Necessary and sufficient conditions for the Buckingham polarization potential to bind

In the continuum in three dimensions, H = −∇² − g v(r) (ħ = 1, mass ½), with v(r) = 1/(1 + r²)². For angular momenta ℓ = 0, 1, 2, 3, 4, 5 and 12, bound the coupling at which the first bound state appears.

Bounds and their coefficients are rounded outwards (lower bounds down, sufficient couplings up). The table of lower bounds and the errors come from the printed numbers.

With t = ln r and λ = ℓ + ½, a sector binds exactly when some w(t), which stands for √r times the radial function, has ∫(w′² + λ²w²) dt < g∫q w² dt, where q = r²v. Hölder's inequality and the sharp Sobolev inequality on the line then require g^p I(p) ≥ C(2λ)^(2p−1), with I(p) = ∫q^p dt and C = p^p Γ(p)²/((p − 1)^(p−1) Γ(2p)) (Glaser–Martin–Grosse–Thirring). p = 1 is Bargmann's condition.

I(1) = ∫ r/(1 + r²)² dr = 1/2 = 0.5, so g ≥ 4λ
I(5/4) = ∫ r^(3/2)/(1 + r²)^(5/2) dr ≈ 0.309012, so g ≥ 6.5975λ^(6/5)
I(3/2) = ∫ r²/(1 + r²)³ dr = π/16 ≈ 0.196350, so g ≥ 7.5595λ^(4/3)
I(2) = ∫ r³/(1 + r²)⁴ dr = 1/12 ≈ 0.0833333, so g ≥ 8λ^(3/2)
I(3) = ∫ r⁵/(1 + r²)⁶ dr = 1/60 ≈ 0.0166667, so g ≥ 7.5595λ^(5/3)
I(4) = ∫ r⁷/(1 + r²)⁸ dr = 1/280 ≈ 0.00357143, so g ≥ 7.0190λ^(7/4)
I(6) = ∫ r¹¹/(1 + r²)¹² dr = 1/5544 ≈ 0.000180375, so g ≥ 6.2767λ^(11/6)
p → ∞ is Hardy's bound. q peaks at r ≈ 1.00, where dq/dr = −2r(1 + r)(r − 1)/(1 + r²)³ vanishes, and q ≤ 0.25 gives g ≥ 4λ².

The resulting lower bounds on g are:
ℓ | p = 1 | 5/4 | 3/2 | 2 | 3 | 4 | 6 | ∞
0 | 2.00 | 2.87 | 2.9999 | 2.82 | 2.38 | 2.08 | 1.76 | 1.00
1 | 6.00 | 10.7 | 12.9 | 14.69 | 14.85 | 14.27 | 13.1 | 9.00
2 | 10.0 | 19.8 | 25.6 | 31.6 | 34.81 | 34.88 | 33.6 | 25.0
3 | 14.0 | 29.6 | 40.1 | 52.3 | 60.9 | 62.86 | 62.40 | 49.0
4 | 18.0 | 40.1 | 56.1 | 76.3 | 92.7 | 97.5 | 98.920 | 81.0
5 | 22.0 | 51.0 | 73.3 | 103 | 129 | 138.6 | 142.91 | 121
12 | 50.0 | 136 | 219 | 353 | 508 | 583 | 643 | 625

As v never rises, the s wave also needs √g ∫√v dr ≥ π/2 (Calogero–Cohn), and ∫√v dr = π/2 ≈ 1.57080 gives g ≥ 0.99. Martin's s-wave condition is g² ∫v dr ∫r²v dr ≥ 1. Here ∫v dr = π/4 ≈ 0.785398 and ∫r²v dr = π/4 ≈ 0.785398, so g ≥ 1.27.

Any trial w gives a sufficient coupling, the left side's integral over the right's. Calogero's has a kink at r = R, and the Sobolev optimizers are smooth.
ℓ = 0: √min(r/R, R/r) with R = 1 gives 1/0.28540, or 3.51. √sech(ln r) gives (3π/8)/0.392699, or 3.000001.
ℓ = 1: min(r/R, R/r)^(3/2) with R = 1 gives 3/0.14381, or 20.9. sech²(3 ln(r)/4) gives (24/5)/0.317737, or 15.11.
ℓ = 2: min(r/R, R/r)^(5/2) with R = 1 gives 5/0.093657, or 53.4. sech³(5 ln(r)/6) gives (64/7)/0.260540, or 35.092.
ℓ = 3: min(r/R, R/r)^(7/2) with R = 1 gives 7/0.068880, or 101.7. sech³(7 ln(r)/6) gives (64/5)/0.202841, or 63.11.
ℓ = 4: min(r/R, R/r)^(9/2) with R = 1 gives 9/0.054298, or 165.8. sech⁵(9 ln(r)/10) gives (1536/77)/0.2013554, or 99.069.
ℓ = 5: min(r/R, R/r)^(11/2) with R = 1 gives 11/0.044747, or 246. sech⁵(11 ln(r)/10) gives (512/21)/0.170410, or 143.073.
ℓ = 12: min(r/R, R/r)^(25/2) with R = 1 gives 25/0.019937, or 1254. sech⁸(25 ln(r)/16) gives (163840/2431)/0.0992123, or 679.4.

A validated node count gives the true thresholds, and relative errors are measured from the middle of its interval. The table has them for the better upper bound and for the best finite p above. Its last columns share out the latter's loss, unless that is negligible, between the two inequalities, in the true state (uncertified).
ℓ | between | upper bound's error | p | its error | Hölder's share | Sobolev's
0 | 2.9999999 and 3.0000001 | 0.000033% | 3/2 | 0.0033% | – | –
1 | 14.999 and 15.001 | 0.73% | 3 | 1.0% | 60% | 40%
2 | 34.9999 and 35.0001 | 0.26% | 4 | 0.34% | 57% | 43%
3 | 62.999 and 63.001 | 0.17% | 4 | 0.22% | 56% | 44%
4 | 98.9999 and 99.0001 | 0.070% | 6 | 0.081% | 54% | 46%
5 | 142.9999 and 143.0001 | 0.051% | 6 | 0.063% | 54% | 46%
12 | 674.99 and 675.01 | 0.65% | 6 | 4.7% | 53% | 47%